Bound states of a waveguide link with two leads

· ↑ · · · · · ·
· A B C · · · ·
· · · D E F · ·
· G H I J K L M
← N · O · · · ·

The lettered columns are 2, 3, 2, 3, 2, 3 and 2 wide, and the rows, from the top, 3, 3, 3 and 3 high. Each arrow continues its row or column to infinity. With hard walls, bound the eigenvalues λₙ of −∇² below the continuum.

Bounds are rounded outwards (lower ones down, upper ones up). Gaps and binding energies come from the printed numbers.

The leads are 2 and 3 wide, so the continuum's edge is π²/9 = 1.096623. Hersch's method gives each shared border its own number p, and adds p∫ψ² over that border to the energy on one side and −p∫ψ² on the other, which changes nothing in total. Each piece then separates into intervals with these Robin coefficients at their ends (∞ at walls), and λ₁ is at least the lowest piece's level. The table gives each interval's two coefficients and its ground state, with rounded constants and coordinates measured within the piece, and adds up the exact levels, each rounded down.

piece | x ends: ground state | y ends: ground state | level ≥
A | (∞, −0.7): sinh(0.570x) | (∞, 1.43): sin(0.866y) | −0.326 + 0.749 = 0.423
B | (0.7, −0.82): cosh(0.821x + 1.3) | (∞, ∞): sin(πy/3) | −0.674 + 1.096 = 0.422
C | (0.82, ∞): sin(1.10(2−x)) | (−0.9, ∞): sinh(0.891(3−y)) | 1.220 − 0.795 = 0.425
D | (∞, −0.21): sin(0.623x) | (−0.2, 0.9): sin(0.176(3−y) + 0.19) | 0.387 + 0.031 = 0.418
E | (0.21, 0.31): cos(0.389x − 0.49) | (−0.02, ∞): sin(0.511(3−y)) | 0.151 + 0.260 = 0.411
F | (−0.31, ∞): sin(0.514(2−x)) | (−0.17, ∞): sin(0.385(3−y)) | 0.264 + 0.148 = 0.412
G | (∞, −0.64): sinh(0.471x) | (0.91, ∞): sin(0.806(3−y)) | −0.223 + 0.649 = 0.426
H | (0.64, −0.82): cosh(0.821x + 1.0) | (∞, ∞): sin(πy/3) | −0.675 + 1.096 = 0.421
I | (0.82, −0.16): sin(0.369x + 0.42) | (1.43, 0.2): sin(0.527y + 0.35) | 0.136 + 0.277 = 0.413
J | (0.16, 0.27): cos(0.357x − 0.42) | (∞, 0.02): sin(0.536y) | 0.127 + 0.287 = 0.414
K | (−0.27, 0.82): sin(0.198(2−x) + 0.24) | (∞, 0.17): sin(0.614y) | 0.039 + 0.376 = 0.415
L | (−0.82, 0.89): sinh(0.820(3−x) + 1.6) | (∞, ∞): sin(πy/3) | −0.672 + 1.096 = 0.424
M | (−0.89, ∞): sinh(0.827(2−x)) | (∞, ∞): sin(πy/3) | −0.685 + 1.096 = 0.411
N | (0.83, ∞): sin(1.11(2−x)) | (∞, −0.91): sinh(0.902y) | 1.225 − 0.814 = 0.411
O | (∞, ∞): sin(πx/2) | (∞, −1.43): sinh(1.43y) | 2.467 − 2.044 = 0.423

The lead at N, with p = −0.83, has π²/9 − 0.83² ≥ 0.407 and the lead at A, with p = −1.43, has π²/4 − 1.43² ≥ 0.422. So λ₁ ≥ 0.407.

Cutting off a lead 1.5 widths down with a Robin wall of coefficient κ leaves a tail that costs at least its threshold minus κ². So λₙ is at least the smaller of that and the cut region's n-th level, which finite elements bound by Lehmann–Goerisch. The same functions, with tails that decay at the rate κ, give upper bounds. Binding is the edge minus the upper bound.

n | widest lead's κ | lower | upper | binding/edge | gap/binding
1 | 0.8132 | 0.435030 | 0.435033 | 60.3% | 0.00045%
2 | 0.4738 | 0.872018 | 0.872036 | 20.5% | 0.0080%

Neumann cuts at the arrows' tails (Robin ones in narrower leads) leave level 3 at or above 1.110, so exactly two levels lie below the edge. The maps give the trial probabilities in percent (uncertified), with the sign of ψ, or ± where both signs matter.

n = 1, with under 1% in the leads:
<1 <1 <1  ·  ·  ·  ·
 ·  ·  7 32  6  ·  ·
<1  1 11 35  8 <1 <1
<1  · <1  ·  ·  ·  ·

n = 2, with under 1% in the leads:
 <1  <1  <1   ·   ·   ·   ·
  ·   ·  +7  ±9  −9   ·   ·
 <1  +8 +28 ±13 −20  −5  <1
 <1   ·  +1   ·   ·   ·   ·